Bottom of the lowest band, from local energies, in a tetragonal lattice with space group P4/ncc

A particle in the infinite continuum has H = −∇² + V, where

V = −1.5 C₁ − C₂
C₁ = sin x sin 2z + sin y sin 2z
C₂ = sin 2x cos y sin z − cos x sin 2y sin z

The coordinates are the phases bᵢ·r of the cell's reciprocal basis, so ∇² = ∂x² + ∂y² + 0.75∂z², with energies in units of ħ²b₁²/2m. Reciprocal vectors G = (h, j, l) have integer entries, and |G|² = h² + j² + 0.75l². Bound the least energy E₀, which is measured from V's mean.

Bounds are rounded outwards (lower ones down, upper ones up). Percentages come from the printed numbers.

Term by term V ≥ −(1.5×2 + 1×2) = −5, and subdividing the cell proves V ≥ v = −3.01. To improve on E₀ ≥ −3.01, write H = (∇ + ∇S)†·(∇ + ∇S) + ε, with S real and periodic. Here ε = V + ∇²S − |∇S|² is the local energy of exp(−S). The first term is nonnegative and annihilates exp(−S), so min ε ≤ E₀ ≤ max ε (Barta).

Build S from C₁ and C₂. Each symmetrized wave C below has −∇²C = tC, so its coefficient in ∇Cᵢ·∇Cⱼ is that in CᵢCⱼ times (tᵢ + tⱼ − t)/2.

wave | t | size at most
C₁ | 4 | 2
C₂ | 5.75 | 2
C₃ = sin x sin y | 2 | 1
C₄ = cos 2z | 3 | 1
C₅ = cos 2x + cos 2y | 4 | 2
C₆ = sin x sin y cos 2z | 5 | 1
C₇ = cos 2x cos 2z + cos 2y cos 2z | 7 | 2
C₈ = sin 3x sin y + sin x sin 3y | 10 | 2
C₉ = cos 3x cos y cos z − cos x cos 3y cos z | 10.75 | 2
C₁₀ = cos 4z | 12 | 1
C₁₁ = sin 3x sin y cos 2z + sin x sin 3y cos 2z | 13 | 2
C₁₂ = sin x sin y cos 4z | 14 | 1
C₁₃ = cos 4x + cos 4y | 16 | 2
C₁₄ = cos 2x cos 4z + cos 2y cos 4z | 16 | 2
C₁₅ = cos 3x cos y cos 3z − cos x cos 3y cos 3z | 16.75 | 2
C₁₆ = sin 3x sin 3y | 18 | 1
C₁₇ = cos 4x cos 2z + cos 4y cos 2z | 19 | 2
C₁₈ = cos 4x cos 2y + cos 2x cos 4y | 20 | 2
C₁₉ = sin 3x sin 3y cos 2z | 21 | 1
C₂₀ = cos 4x cos 2y cos 2z + cos 2x cos 4y cos 2z | 23 | 2

C₁² = 1/2 + C₃ − (1/4) C₅ − (1/2) C₁₀ − C₁₂ + (1/4) C₁₄, so |∇C₁|² = 2 + 3 C₃ − (1/2) C₅ + C₁₀ + 3 C₁₂ − C₁₄
C₁C₂ = −(1/4) C₉ + (1/4) C₁₅, so ∇C₁·∇C₂ = (1/8) C₉ − (7/8) C₁₅
C₂² = 1/4 − (1/4) C₃ − (1/4) C₄ + (1/8) C₅ + (1/4) C₆ − (1/8) C₇ − (1/4) C₈ + (1/4) C₁₁ − (1/8) C₁₃ − (1/4) C₁₆ + (1/8) C₁₇ − (1/8) C₁₈ + (1/4) C₁₉ + (1/8) C₂₀, so |∇C₂|² = 23/16 − (19/16) C₃ − (17/16) C₄ + (15/32) C₅ + (13/16) C₆ − (9/32) C₇ − (3/16) C₈ − (3/16) C₁₁ + (9/32) C₁₃ + (13/16) C₁₆ − (15/32) C₁₇ + (17/32) C₁₈ − (19/16) C₁₉ − (23/32) C₂₀

For S = s₁C₁ + s₂C₂, ε has mean −2 s₁² − 1.4375 s₂², and its terms include C₁ times −1.5 − 4 s₁ and C₂ times −1 − 5.75 s₂.

The coefficients −0.375 and −4/23 would make ∇²S cancel V. Tuned for a term-by-term estimate, S = −0.31 C₁ − 0.17 C₂ gives
ε = −0.23374375 − 0.26 C₁ − 0.0225 C₂ − 0.25398125 C₃ + 0.03070625 C₄ + 0.034503125 C₅ − 0.02348125 C₆ + 0.008128125 C₇ + 0.00541875 C₈ − 0.013175 C₉ − 0.0961 C₁₀ + 0.00541875 C₁₁ − 0.2883 C₁₂ − 0.008128125 C₁₃ + 0.0961 C₁₄ + 0.092225 C₁₅ − 0.02348125 C₁₆ + 0.013546875 C₁₇ − 0.015353125 C₁₈ + 0.03431875 C₁₉ + 0.020771875 C₂₀.
The waves add up to at most 1.9410 in size, so E₀ ≥ −2.175.

Tuned for the true minimum, S = −0.26 C₁ − 0.25 C₂ gives
ε = −0.22504375 − 0.46 C₁ + 0.4375 C₂ − 0.12858125 C₃ + 0.06640625 C₄ + 0.004503125 C₅ − 0.05078125 C₆ + 0.017578125 C₇ + 0.01171875 C₈ − 0.01625 C₉ − 0.0676 C₁₀ + 0.01171875 C₁₁ − 0.2028 C₁₂ − 0.017578125 C₁₃ + 0.0676 C₁₄ + 0.11375 C₁₅ − 0.05078125 C₁₆ + 0.029296875 C₁₇ − 0.033203125 C₁₈ + 0.07421875 C₁₉ + 0.044921875 C₂₀.
Subdivision proves −1.073 ≤ ε ≤ 0.93 everywhere.

Since min ε is concave in S, it can be maximized numerically, and then proved by subdivision. The listed waves join S in order of their terms' sizes in the last ε above. The shortfall is measured from the upper end of −0.3421 ≤ E₀ ≤ −0.3420, which Ritz's method and a Schur complement give in 522 fully symmetric functions (the ground state is positive, so it has that symmetry).

waves in S | rounded coefficients of C₁, C₂ | E₀ ≥ | relative shortfall | time
C₁ and C₂ | −0.26, −0.24 | −1.073 | 214% | 0.2 s
+ C₁₂, C₁₅ | −0.32, −0.15 | −0.837 | 145% | 0.2 s
+ C₃, C₁₄, C₂₀ | −0.33, −0.15 | −0.529 | 55% | 0.6 s
+ C₄, C₁₀, C₁₇, C₁₈, C₁₉ | −0.33, −0.16 | −0.500 | 46% | 0.6 s
+ C₅, C₆, C₇, C₈, C₉, C₁₁, C₁₃, C₁₆ | −0.34, −0.16 | −0.454 | 33% | 0.6 s
+ 20 more from the previous row's ε | −0.37, −0.17 | −0.366 | 7.0% | 1.6 s

The dual of the first row minimizes the energy over densities subject only to the uncertainty relation ⟨−∇²⟩ ≥ 4 ⟨C₁⟩²/⟨2 + 3 C₃ − (1/2) C₅ + C₁₀ + 3 C₁₂ − C₁₄⟩ and those for other mixtures of C₁ and C₂. These means are uncertified:

mean of | relaxed density | ground state
C₁ | 1.1 | 0.4
C₂ | 0 | 0.066
−∇² | 0.58 | 0.37

Second-order perturbation theory gives −1.5²×(1/2)/4 − 1²×(1/4)/5.75 ≈ −0.3247, which is provably too high, by about 5.1% of |E₀|.